Delsarte–Yudin and Cohn–Woo three-point bounds for 29 particles on the sphere S⁴ with the inverse-cube repulsion 1/r³

N = 29 classical particles lie on the unit sphere in ℝ⁵, and r is the chord between two. The energy E sums 1/r³ over all 406 pairs, and E₀ is its minimum.

Bounds are rounded outwards (lower ones down, upper ones up). The percentages that pairs and triples leave or close come from the printed bounds.

With t = x·y = 1 − r²/2, a pair has f(t) = 1/(2 − 2t)^(3/2). The zonal polynomials of S⁴ are P₁ = t, P₂ = (5t² − 1)/4, P₃ = (7t³ − 3t)/4, P₄ = (21t⁴ − 14t² + 1)/8, P₅ = (33t⁵ − 30t³ + 5t)/8, … By the addition theorem, each structure factor S_k = 1 + (2/29) Σ_pairs P_k(t) is a sum of squares. For h = Σ c_k P_k,
E = 420.5 c₀ − 14.5 h(1) + Σ_pairs (f − h) + 14.5 Σ_(k≥1) c_k S_k,
so E₀ ≥ 420.5 c₀ − 14.5 h(1) if h ≤ f and c₁, c₂, … ≥ 0.

Where should h touch f? The uniform moments are ⟨t^j⟩ = 0, 1/5, 0, 3/35, 0, … If S₁ to S_m vanished, a particle's 28 partners would have Σ t^j = 29⟨t^j⟩ − 1 = −1, 24/5, −1, 52/35, −1, … up to j = m. Rule m, the Gauss or Radau quadrature for these sums, puts w partners at each root t of a polynomial. As f's derivatives are nonnegative, its Hermite interpolant there is an h ≤ f. Each has c_k ≥ 0, and proves E₀ ≥ 14.5 Σ w f. The last column is the rule's own 1 + Σ w P_(m+1)(t), which no real configuration can make negative. All entries are calculated from the unrounded t and w.
m | polynomial | t (w) | f(t) | lower bound | S_(m+1)
1 | 28t + 1 | −1/28 (28) | 0.3354 | 136.1 | −6.0
2 | (t + 1)(135t − 19) | −1 (4.33), 0.141 (23.67) | 0.1250, 0.4439 | 160.1 | −5.7
3 | 115t² + 20t − 19 | −0.503 (12.27), 0.329 (15.73) | 0.1919, 0.6428 | 180.74 | −1.4
4 | (t + 1)(133t² + 2t − 19) | −1 (0.93), −0.386 (13.35), 0.371 (13.71) | 0.1250, 0.2168, 0.7079 | 184.43 | 0.21
At m = 5, 63t³ + 70t² − 7t − 10 has a root outside (−1, 1). Rule 4 has S₆ = 4.2, S₇ = −0.064, S₈ = 0.50, S₉ = 0.13, S₁₀ = 2.3. Imposing S_k ≥ 0 up to k = 18 gives 184.44.

For an explicit h of degree 4, round the nodes to −1, −0.4, −0.4, 0.4, 0.4 (doubled where h is tangent). Calculated unrounded and shown to 4 decimals, f's divided differences are
order 0: 0.125, 0.2134, 0.2134, 0.7607, 0.7607
order 1: 0.1474, 0.2287, 0.6841, 1.9018
order 2: 0.1355, 0.5693, 1.5221
order 3: 0.3099, 1.191
order 4: 0.6294
h = 0.125 + 0.1474(t + 1) + 0.1355(t + 1)(t + 0.4) + 0.3099(t + 1)(t + 0.4)² + 0.6294(t + 1)(t + 0.4)²(t − 0.4)
= 0.3359 + 0.4935t + 0.8443t² + 1.191t³ + 0.6294t⁴
= 0.5587 + 1.004 P₁ + 1.0111 P₂ + 0.6806 P₃ + 0.2398 P₄.
Here f − h = (t + 1)(t + 0.4)²(t − 0.4)² f⁽⁵⁾(ξ)/120 ≥ 0, h(1) = 3.4942 and E₀ ≥ 184.2.

Could real particles follow rule 4? Call its shells A, B, C. The polynomials ℓ_a = Σ ℓ_ak P_k that are 1 on shell a and 0 on the others are 0.0679 + 0.0179 P₁ + 0.95 P₂, 0.3671 − 1.355 P₁ − 1.722 P₂, 0.5651 + 1.3371 P₁ + 0.772 P₂. Sums of their products would be uniform averages, so a pair in shell c, at t, would carry 29 Σ ℓ_ak ℓ_bk P_k(t)/n_k − ℓ_a(1)δ_bc − ℓ_b(1)δ_ac triangles with the other sides a and b, where n_k = 1, 5, 14 counts harmonics. The table uses the unrounded t and ℓ, and takes each triangle on one of its sides.
ab on c | Gram determinant | count
AA on A | −4 | −0.07
AB on A | −1.92 | 0.184
AC on A | −0.396 | −0.181
BB on A | −0.595 | −0.599
BC on A | −0.0002 | 13.77
CC on A | −0.549 | 0.125
BB on B | 0.439 | 4.827
BC on B | 0.676 | 7.569
CC on B | 0.471 | 5.183
CC on C | 0.69 | 7.657
The count is negative for AA on A, AC on A and BB on A. The count is positive, although a negative determinant forbids the triangle, for AB on A, BC on A and CC on A.

For three distinct particles x, y, z let u = x·y, v = x·z, p = y·z − uv and q = (1 − u²)(1 − v²). The zonal polynomials of the azimuths about x become Q₀ = 1, Q₁ = p, Q₂ = (4p² − q)/3, Q₃ = 2p³ − pq, Q₄ = (16p⁴ − 12p²q + q²)/5, Q₅ = (16p⁵ − 16p³q + 3pq²)/3, … Averaged over triples, M_k[i, j] = 27⟨u^i v^j Q_k⟩ + ⟨u^(i+j) (1 − u²)^k⟩ is positive semidefinite, by the same addition theorem, and the Gram determinant requires q ≥ p². A semidefinite program adds this up to total degree D, and interval arithmetic verifies its bound.
D | moments | nearest shells t (w) with w > 0.06, uncertified | lower bound | seconds
8 | 40 | −1 (0.6), −0.95 (0.5), −0.38 (13.3), 0.37 (13.6) | 184.50 | 0.1
10 | 66 | −1 (0.9), −0.81 (0.2), −0.4 (9.5), −0.33 (3.9), 0.37 (13.6) | 184.61 | 0.6
12 | 101 | …, −0.72 (0.2), −0.43 (2.6), −0.37 (10.6), 0.05 (0.1), 0.37 (13.5) | 184.65 | 0.7
14 | 146 | …, −0.64 (0.4), −0.38 (12.8), −0.2 (0.3), 0.18 (0.2), 0.37 (13.4) | 184.67 | 14
16 | 203 | …, −0.41 (10), −0.27 (2.3), 0.02 (1.6), 0.37 (4.5), 0.39 (8.3) | 185.109 | 36

The best of 1000 numerical descents has, numerically, 11 kinds of site, with t from −0.999 to 0.455. Its verified energy gives 185.109 ≤ E₀ ≤ 185.928. Pairs alone leave 0.80% of the upper bound. Triples close 4.0% of that at D = 8, 11.4% at D = 10, 14.1% at D = 12, 15.5% at D = 14 and 45.0% at D = 16, leaving 0.44%.

At D = 16 the gain over pairs (uncertified) falls to 95% without M₀, 48% without M₁, 78% without M₂ and 61% without M₃. It stays above 95% without any one of q ≥ p², M₄ and M₅. These tests don't cover the other constraints. S₁ to S₈ are 0, 0.00095, 0, 0.039, 0.42, 3.7, 0.21, 0.69 in the relaxed optimum (where 0 means under 10⁻⁴) and 5.0×10⁻⁶, 0.0029, 0.013, 0.10, 0.42, 3.5, 0.26, 0.69 in the trial. On the trial, the certificate's slack comes from penalized triangles (41%), M₂ (25%), M₃ (11%), M₁ (8%), M₇ (8%), M₀ (7%) and smaller terms (under 1%). No pair's slack can exceed the gap, so interval bounds on it show that a ground state has every r ≥ 0.48.